Density-matrix bounds for HNB as B–N–H bends, (5e, 5o)

The model geometry is linear, with these bond lengths in Å: B–N 1.24; N–H 1.00. From there the angle B–N–H is set to θ = 90°, 105°, 120°, 135°, 150°, 165° and 180°. At each point H is the Coulomb Hamiltonian of 5 electrons in the 5 natural orbitals of a ²A′ CASSCF/def2-TZVP solution, with 4 inner orbitals (4 a′) kept full. This finite model is defined by its integrals in double precision, and its lower bounds say nothing about the continuum.

Orbitals at 165° (Cs labels; main atomic weights):
1 (a″): π(B–N); N 2p 69%, B 2p 30%
2 (a′): in-plane π(B–N); N 2p 69%, B 2p 29%
3 (a′): on B; B 2s 55%, B 2p 44%
4 (a′): in-plane π*(B–N); B 2p 65%, N 2p 28%
5 (a″): π*(B–N); B 2p 65%, N 2p 30%

E(θ) is H's lowest doublet eigenvalue, in millihartree (mEh) from −79.673 hartree. The correlation energy will mean its depth below Φ, the high-spin determinant of these orbitals with most weight in that state. How do the lower bounds hold up along this path, and what do they prove about its shape?

Energy bounds are rounded outwards (lower ones down, upper ones up). The gaps and percentages that follow come from the printed numbers.

⟨H⟩ is linear in the one- and two-electron density matrices (the moments), so its minimum under conditions that every state obeys is a lower bound, here certified in interval arithmetic. The minimizing moments are called the optimum. With annihilators a, occupations n = a†a and their total N, ⟨B†B⟩ ≥ 0 for any linear combination B of monomials aa (D), a†a† (Q) or a†a (G). For aaa (T1) or a†aa (T2), the three-electron terms cancel in ⟨B†B + BB†⟩ ≥ 0. With S_z = S = 1/2, the sum rules are ⟨X(N↑ − 3)⟩ = ⟨X(N↓ − 2)⟩ = ⟨XS₊⟩ = 0 for X = 1 or a†a.

Full CI gives the trial state Ψ (²A′), which is numerically exact, so the gaps below are the lower bounds' own slack.
θ | natural occupations | weight of Φ | correlation energy | E ≤
90° | 1.96 1.95 1.00 0.06 0.03 | 0.95 | 60.2 | −26.865
105° | 1.96 1.95 1.00 0.06 0.04 | 0.95 | 63.7 | −40.605
120° | 1.95 1.95 1.00 0.06 0.05 | 0.95 | 66.3 | −51.605
135° | 1.95 1.95 1.00 0.05 0.05 | 0.94 | 67.5 | −59.456
150° | 1.95 1.94 1.00 0.05 0.05 | 0.94 | 67.4 | −64.243
165° | 1.95 1.95 1.00 0.05 0.05 | 0.94 | 66.9 | −66.527
180° | 1.95 1.95 1.00 0.05 0.05 | 0.94 | 66.5 | −67.114

Lower bounds, with each gap as a share of the correlation energy:
θ | DQ | DQG | DQG+T1 | DQG+T1+T2
90° | −169.7 (237%) | −29.11 (3.7%) | −27.795 (1.5%) | −27.016 (0.25%)
105° | −194.8 (242%) | −43.09 (3.9%) | −41.704 (1.7%) | −40.840 (0.37%)
120° | −214.0 (245%) | −54.26 (4.0%) | −52.851 (1.9%) | −51.928 (0.49%)
135° | −225.3 (246%) | −62.12 (3.9%) | −60.785 (2.0%) | −59.844 (0.57%)
150° | −229.9 (246%) | −66.77 (3.7%) | −65.611 (2.0%) | −64.677 (0.64%)
165° | −230.5 (245%) | −68.85 (3.5%) | −67.909 (2.1%) | −66.984 (0.68%)
180° | −230.2 (245%) | −69.32 (3.3%) | −68.497 (2.1%) | −67.575 (0.69%)
mean seconds | 0.04 | 0.07 | 0.1 | 0.6

Next is the DQG optimum, uncertified. An eigenvalue is the least value of a condition's mean square over B with coefficients of norm 1 (– if above −10⁻⁵).
θ | DQG gap | largest difference from Ψ's occupations | T1 eigenvalue | T2 eigenvalue | gap closed by T1
90° | 2.245 | 0.0056 | −0.0043 | −0.0069 | 59%
105° | 2.485 | 0.0061 | −0.0048 | −0.0076 | 56%
120° | 2.655 | 0.0062 | −0.0050 | −0.0078 | 53%
135° | 2.664 | 0.0060 | −0.0049 | −0.0075 | 50%
150° | 2.527 | 0.0057 | −0.0047 | −0.0069 | 46%
165° | 2.323 | 0.0054 | −0.0054 | −0.0064 | 41%
180° | 2.206 | 0.0053 | −0.0055 | −0.0060 | 37%

At 90°, Ψ has the leading weights |22100⟩ 0.953, |20120⟩ 0.016, |11111⟩ 0.012 (digits are occupations of that point's natural orbitals, in order). The DQG optimum violates T1, for example on orbitals 1 [on N], 2 [π(B–N)], 4 [π*(B–N)] and 5 [in-plane π*(B–N)]. Take B₁ = a₅↓a₂↑a₁↑ and B₂ = a₄↑a₂↓a₂↑ (braces are anticommutators).
rounded mean of | Ψ | DQG
{B₁†, B₁} = n₁↑n₂↑n₅↓ + (1−n₁↑)(1−n₂↑)(1−n₅↓) = 1 − n₁↑ − n₂↑ − n₅↓ + n₁↑n₂↑ + n₁↑n₅↓ + n₂↑n₅↓ | 0.0041 | 0.0043
{B₂†, B₂} = n₂↑n₂↓n₄↑ + (1−n₂↑)(1−n₂↓)(1−n₄↑) | 0.0014 | 0.0004
{B₁†, B₂} = −[n₂↑ + (1−n₂↑)]a†₁↑a†₅↓a₄↑a₂↓ = −a†₁↑a†₅↓a₄↑a₂↓ | 0.0019 | 0.0039
In the last column the cross term's size exceeds the Cauchy–Schwarz limit √(0.0043×0.0004) = 0.0013. For B = B₁ − B₂, ⟨B†B + BB†⟩ = 0.0043 + 0.0004 − 2×0.0039 = −0.0031, against 0.0017 in Ψ. Alone, this 2×2 block, the better of two tried, gives E ≥ −29.07, closing 1.8% of the gap.

At 135°, where the DQG gap is largest in mEh, Ψ has the leading weights |22100⟩ 0.943, |11111⟩ 0.018, |20102⟩ 0.014. The DQG optimum violates T1, for example on orbitals 3 [on B] and 5 [in-plane π*(B–N)]. For B = a₅↓a₃↓a₃↑, {B†, B} = n₃↑n₃↓n₅↓ + (1−n₃↑)(1−n₃↓)(1−n₅↓) = 1 − n₃↑ − n₃↓ − n₅↓ + n₃↑n₃↓ + n₃↑n₅↓ + n₃↓n₅↓ has the rounded mean 0.000 in Ψ, but −0.003 in that optimum. Alone, this inequality gives E ≥ −62.02, closing 3.8% of the gap.

That optimum also violates T2, for example on orbitals 1 [π(B–N)], 2 [in-plane π(B–N)], 3 [on B], 4 [π*(B–N)] and 5 [in-plane π*(B–N)]. Take B₁ = a†₃↑a₅↓a₄↓ and B₂ = a†₃↑a₂↓a₁↓.
rounded mean of | Ψ | DQG
{B₁†, B₁} = (1−n₃↑)n₄↓n₅↓ + n₃↑(1−n₄↓)(1−n₅↓) = n₃↑ − n₃↑n₄↓ − n₃↑n₅↓ + n₄↓n₅↓ | 0.9488 | 0.9500
{B₂†, B₂} = n₁↓n₂↓(1−n₃↑) + (1−n₁↓)(1−n₂↓)n₃↑ | 0.0037 | 0.0008
{B₁†, B₂} = [(1−n₃↑) + n₃↑]a†₄↓a†₅↓a₂↓a₁↓ = a†₄↓a†₅↓a₂↓a₁↓ | 0.0480 | 0.0521
In the last column the cross term's size exceeds the Cauchy–Schwarz limit √(0.9500×0.0008) = 0.0276. For B = B₁ − 12B₂, ⟨B†B + BB†⟩ = 0.9500 + 144×0.0008 − 24×0.0521 = −0.1852, against 0.3296 in Ψ. Alone, this 2×2 block gives E ≥ −62.08, closing 1.5% of the gap.

At 165°, Ψ has the leading weights |22100⟩ 0.942, |11111⟩ 0.019, |20120⟩ 0.014. The DQG optimum violates T1, for example on orbitals 3 [on B] and 4 [in-plane π*(B–N)]. For B = a₄↓a₃↓a₃↑, {B†, B} = n₃↑n₃↓n₄↓ + (1−n₃↑)(1−n₃↓)(1−n₄↓) = 1 − n₃↑ − n₃↓ − n₄↓ + n₃↑n₃↓ + n₃↑n₄↓ + n₃↓n₄↓ has the rounded mean 0.000 in Ψ, but −0.003 in that optimum. Alone, this inequality gives E ≥ −68.76, closing 3.9% of the gap.

That optimum also violates T2, for example on orbitals 2 [in-plane π(B–N)] and 3 [on B]. For B = a†₂↓a₃↓a₃↑, {B†, B} = (1−n₂↓)n₃↑n₃↓ + n₂↓(1−n₃↑)(1−n₃↓) = n₂↓ − n₂↓n₃↑ − n₂↓n₃↓ + n₃↑n₃↓ has the rounded mean 0.000 in Ψ, but −0.003 in that optimum. Alone, this inequality gives E ≥ −68.78, closing 3.0% of the gap.

One point's lower bound and another's upper bound enclose E(90°) − E(180°), which the trial energies put at 40.249.
conditions | at least | at most | width over that
DQG | −29.11 − (−67.114) = 38.004 | −26.865 − (−69.32) = 42.455 | 11%
DQG+T1 | −27.795 − (−67.114) = 39.319 | −26.865 − (−68.497) = 41.632 | 5.7%
DQG+T1+T2 | −27.016 − (−67.114) = 40.098 | −26.865 − (−67.575) = 40.71 | 1.5%
DQG+T1+T2 proves that 180° is the lowest of these points in this orbital space, whereas DQG+T1 cannot rule out 165°.